Two protons and three neutrons in the 0d5/2 shell with a Gaussian force: bounds on the lowest I = 11/2, T = 1/2 level

Two protons and three neutrons occupy one j = 5/2 orbit, a finite basis of 12 states, as in the simplest model of ²¹Ne on a ¹⁶O core. In MeV,
H = −2 n₀ − 1.91 n₁ − 1.77 n₂ − 1.66 n₃ − 1.63 n₄ − 1.84 n₅,
where n_J counts the pairs of angular momentum J = 0, …, 5 (isospin 1 for even J, 0 for odd). The pair energies come, scaled and rounded, from an attraction ∝ exp(−r²/μ²) that is the same in all partial waves, with μ = 2 in units of the oscillator length. Bound E, the lowest of the three levels with total spin I = 11/2 and isospin T = 1/2.

Bounds are rounded outwards (lower ones down, upper ones up), and the certificate's collected terms down. Gaps and percentages come from the printed numbers.

⟨H⟩ depends only on the mean n_J ≥ 0, so minimizing it under any conditions that every state obeys bounds E from below. There are 5·4/2 = 10 pairs, so E ≥ 10·(−2) = −20. Written as a sum over pairs, T² fixes Y = n₀ + n₂ + n₄ at T(T + 1)/2 + 3·5·3/8 = 6. Likewise I² fixes X = 2 n₁ + 6 n₂ + 12 n₃ + 20 n₄ + 30 n₅ at I(I + 1) + 5·3·j(j + 1) = 143/4 + 525/4 = 167. These sum rules give −18.50, at n₀ = 73/20, n₄ = 47/20 and n₅ = 4.

The square of the rank-k multipole operator (k = 2, …, 5) can't be negative. Recoupled into pairs, it is G_k = 5 + 2 Σ R_k(J) n_J ≥ 0, with R_k(J) = −6(−1)^J{5/2 5/2 J; 5/2 5/2 k} (a 6j symbol). The isovector one (k ≥ 1) is G′_k = 15 + 2 (Σ_(J even) − 3 Σ_(J odd)) R_k(J) n_J ≥ 0. The SO(5) quasi-spin Casimir gives n₀ = [(5 − v)(13 − v)/4 + t(t + 1) − 3/4]/6 at seniority v and reduced isospin t. State counting allows (v, t) = (3, 1/2) and (5, 1/2), with n₀ = 5/6 and 0, so n₀ ≤ 5/6.

Of these 10 inequalities the minimum violates four. Each step imposes the violated one that raises the bound most. Bounds come from the unrounded minima.
1. Imposing n₀ ≤ 5/6 gives E ≥ −18.02, at n₀ = 5/6, n₂ = 169/42, n₄ = 8/7 and n₅ = 4. In its place, G′₁ (which was −8.8) would give −18.19, G₅ (which was −2.4) would give −18.24 and G₃ (which was −3.5) would give −18.33.
2. G′₁ = 15 − (70 n₀ − 186 n₁ + 46 n₂ − 66 n₃ − 10 n₄ + 150 n₅)/35 is −8.77 there. Imposing G′₁ ≥ 0 gives E ≥ −17.87, at n₀ = 5/6, n₁ ≈ 0.685, n₂ ≈ 2.65, n₄ ≈ 2.51 and n₅ ≈ 3.31.
Now all 10 hold. For a certificate, subtract the conditions with rounded multipliers, collect terms, and give all 10 pairs the lowest coefficient:
H ≥ H − 0.17 (5/6 − n₀) − 0.01641 G′₁ − 0.2162 (Y − 6) − 0.008125 (X − 167)
≥ 2.2662 − 2.0134 n₀ − 2.0135 n₁ − 2.0134 n₂ − 1.7885 n₃ − 2.0134 n₄ − 2.0135 n₅
≥ 2.2662 − 10·2.0135 ≥ −17.87.
Leaving out one group at a time, the linear program falls to −18.04 without seniority and to −18.02 without the G′_k, and can spare the even-rank G_k or the odd-rank G_k.

Trial states in this sector bound E from above. The best I = 11/2, T = 1/2 vector in 9 determinants (5 ms), with n_J ≈ 0.62, 0.73, 1.87, 0.78, 3.51, 2.50, gives E ≤ −17.54. (A state of greatest G₂ does as well, to two decimals.) The best vector's excess of 0.33 MeV over −17.87 comes from the certificate's terms (multiplier times value in the unrounded state), led by 0.225·0.776 for n₃ (53%), 0.01641·6.93 for G′₁ (34%) and 0.17·0.209 for (5/6 − n₀) (11%). The other 2% is rounding and smaller terms.

For O of the form a†a†a† (T1) or a†a†a (T2), the three-body terms of O†O + OO† ≥ 0 cancel, which leaves 25 matrix conditions on the n_J, of size ≤ 6. Step 2 violates six, above all T2 at rank 3/2 and isospin 3/2. That one implies 24 n₀ + 103 n₁ + 18 n₂ + 130 n₃ + 58 n₄ − 121 n₅ ≥ 0, where step 2 has −117, and this cut alone gives −17.79. With all 25, a minimum (uncertified) has n_J ≈ 0.83, 0.84, 1.97, 0.29, 3.20, 2.87.
conditions | E ≥ | gap | time
sum rules | −18.50 | 259% | <1 ms
linear program | −17.87 | 89% | <1 ms
+ T1 | −17.87 | 89% | 10 ms
+ T2 | −17.74 | 54% | 30 ms
Gaps to the upper bound are shares of the 0.37 MeV spread of the pair energies. So −17.74 ≤ E ≤ −17.54 MeV, with the lower bound from the T2 row, whose own certificate isn't printed.

Adding ⟨H⟩ ≤ −17.54 and extremizing each n_J encloses its mean in the true lowest state.
J | linear program | + T1, T2
0 | 0.00 to 0.84 | 0.01 to 0.84
1 | 0.00 to 1.80 | 0.15 to 1.12
2 | 0.71 to 3.85 | 1.30 to 3.30
3 | 0.00 to 1.32 | 0.27 to 1.23
4 | 2.15 to 4.69 | 2.65 to 3.87
5 | 2.11 to 3.32 | 2.34 to 2.91